The order of the low levels of He₂H³⁺ (line, R = 2.5 bohr)

Two electrons move in the continuum around fixed nuclei: He(1), He(2) and H lie on a line in that order, with spacing R, where R = 2.5. In atomic units Ĥ = h₁ + h₂ + 1/r₁₂, with h = −∇²/2 − 2/r_He(1) − 2/r_He(2) − 1/r_H. Energies omit the nuclear repulsion, 2/2.5 + 4/2.5 + 2/5 = 2.8. The point group is C∞v, of whose rotations about the z axis only multiples of 45° are used to sort the states. Levels are numbered 1¹Σ⁺, 2¹Σ⁺, … in each sector. How much of their order can be proved?

Bounds are rounded outwards (lower ones down, upper ones up). Gaps come from the printed numbers.

The states of h below −0.587 are counted by the eigenvalues above 1 of its Birman–Schwinger kernel. Expanding that in 1950 Sturmians, with a bound on the rest, shows that eigenvalue number 30 is at most 0.981, so there are only 29: 11×σ + 5×π + 3×δ + φ. Gaussian orbitals |i⟩ approximate those, and 2×π + 5×σ more allow for correlation. Bounds on their residuals prove h ≥ Σ eᵢ|i⟩⟨i| − 0.587(1 − P), where P projects on all 38. These are the main ones used below, with their radius about the centre of charge, their mean inverse distance from each kind of centre (which shows where they sit) and their e:

orbital | √⟨r²⟩ | ⟨1/r_He(1)⟩ | ⟨1/r_He(2)⟩ | ⟨1/r_H⟩ | e
1σ | 1.16 | 0.60 | 1.77 | 0.37 | −3.2341
2σ | 2.01 | 1.81 | 0.67 | 0.23 | −2.9733
3σ | 2.72 | 0.30 | 0.54 | 0.95 | −1.7376
1π | 2.15 | 0.45 | 0.57 | 0.30 | −1.5606
4σ | 2.3 | 0.61 | 0.69 | 0.34 | −1.4568

Without repulsion a configuration has its bare energy, the sum of its e. A state with an electron outside P is only known to lie above −3.2341 − 0.587 = −3.8211, a ceiling on every bound from these orbitals. Bazley's projection restores part of the repulsion: by Cauchy–Schwarz, 1/r₁₂ is at least the operator that is (Q r₁₂ Q)⁻¹ on a set Q of configurations and 0 elsewhere, so that replacement lowers every level. Here Q holds all 1444 products, and the true Ĥ in the same space gives upper bounds (28 s). Each gap is relative to the level's distance below the one-electron ion at −3.232.

level | leading configuration (uncertified) | its bare energy | lower | upper | gap
1¹Σ⁺ | (1σ)² 44% | −3.2341 − 3.2341 = −6.4682 | −5.847 | −5.837 | 0.38%
1³Σ⁺ | 1σ 2σ over 99% | −3.2341 − 2.9733 = −6.2074 | −5.801 | −5.795 | 0.23%
2¹Σ⁺ | (1σ)² 49% | −3.2341 − 3.2341 = −6.4682 | −5.325 | −5.243 | 4.1%
3¹Σ⁺ | (2σ)² 78% | −2.9733 − 2.9733 = −5.9466 | −4.972 | −4.891 | 4.9%
2³Σ⁺ | 1σ 3σ 79% | −3.2341 − 1.7376 = −4.9717 | −4.592 | −4.583 | 0.67%
4¹Σ⁺ | 1σ 3σ 67% | −3.2341 − 1.7376 = −4.9717 | −4.565 | −4.550 | 1.1%
3³Σ⁺ | 2σ 3σ 79% | −2.9733 − 1.7376 = −4.7109 | −4.405 | −4.395 | 0.86%
5¹Σ⁺ | 2σ 3σ 67% | −2.9733 − 1.7376 = −4.7109 | −4.384 | −4.367 | 1.5%
1³Π | 1σ 1π 92% | −3.2341 − 1.5606 = −4.7947 | −4.348 | −4.337 | 1.0%
1¹Π | 1σ 1π 87% | −3.2341 − 1.5606 = −4.7947 | −4.311 | −4.292 | 1.8%
4³Σ⁺ | 1σ 4σ 89% | −3.2341 − 1.4568 = −4.6909 | −4.233 | −4.220 | 1.3%

The same calculation puts every other level at −4.169 or above, so exactly 5·1 + 1·2 + 4·3 + 1·6 = 25 states lie lower, counting each level's spin and spatial degeneracy. The proved order is 1¹Σ⁺ < 1³Σ⁺ < 2¹Σ⁺ < 3¹Σ⁺ < 2³Σ⁺ < 4¹Σ⁺ < 3³Σ⁺ < 5¹Σ⁺ < 1³Π < 1¹Π < 4³Σ⁺. Repulsion puts 5¹Σ⁺ below 1¹Π, although 2σ 3σ starts 0.0838 above 1σ 1π.

Separate Temple–Lehmann bounds with correlated Gaussians narrow 1¹Σ⁺ to [−5.8379327, −5.8378990], 1³Σ⁺ to [−5.79593502, −5.79592733], 2¹Σ⁺ to [−5.251871, −5.251772], 3¹Σ⁺ to [−4.90077, −4.90057] and 1³Π to [−4.34123, −4.33976].

Where one configuration makes up at least half of both a triplet and a singlet of the same symmetry, the best of these enclosures test Hund's rule. The means are those of the pure configuration in each spin:

configuration | levels | ⟨r₁₂⟩ | ⟨1/r₁₂⟩ | singlet − triplet | lower level
1σ 3σ | 2³Σ⁺, 4¹Σ⁺ | 2.68, 2.58 | 0.444, 0.518 | [0.018, 0.042] | triplet
2σ 3σ | 3³Σ⁺, 5¹Σ⁺ | 4.03, 3.95 | 0.304, 0.337 | [0.011, 0.038] | triplet
1σ 1π | 1³Π, 1¹Π | 2.37, 2.19 | 0.498, 0.589 | [0.02876, 0.04923] | triplet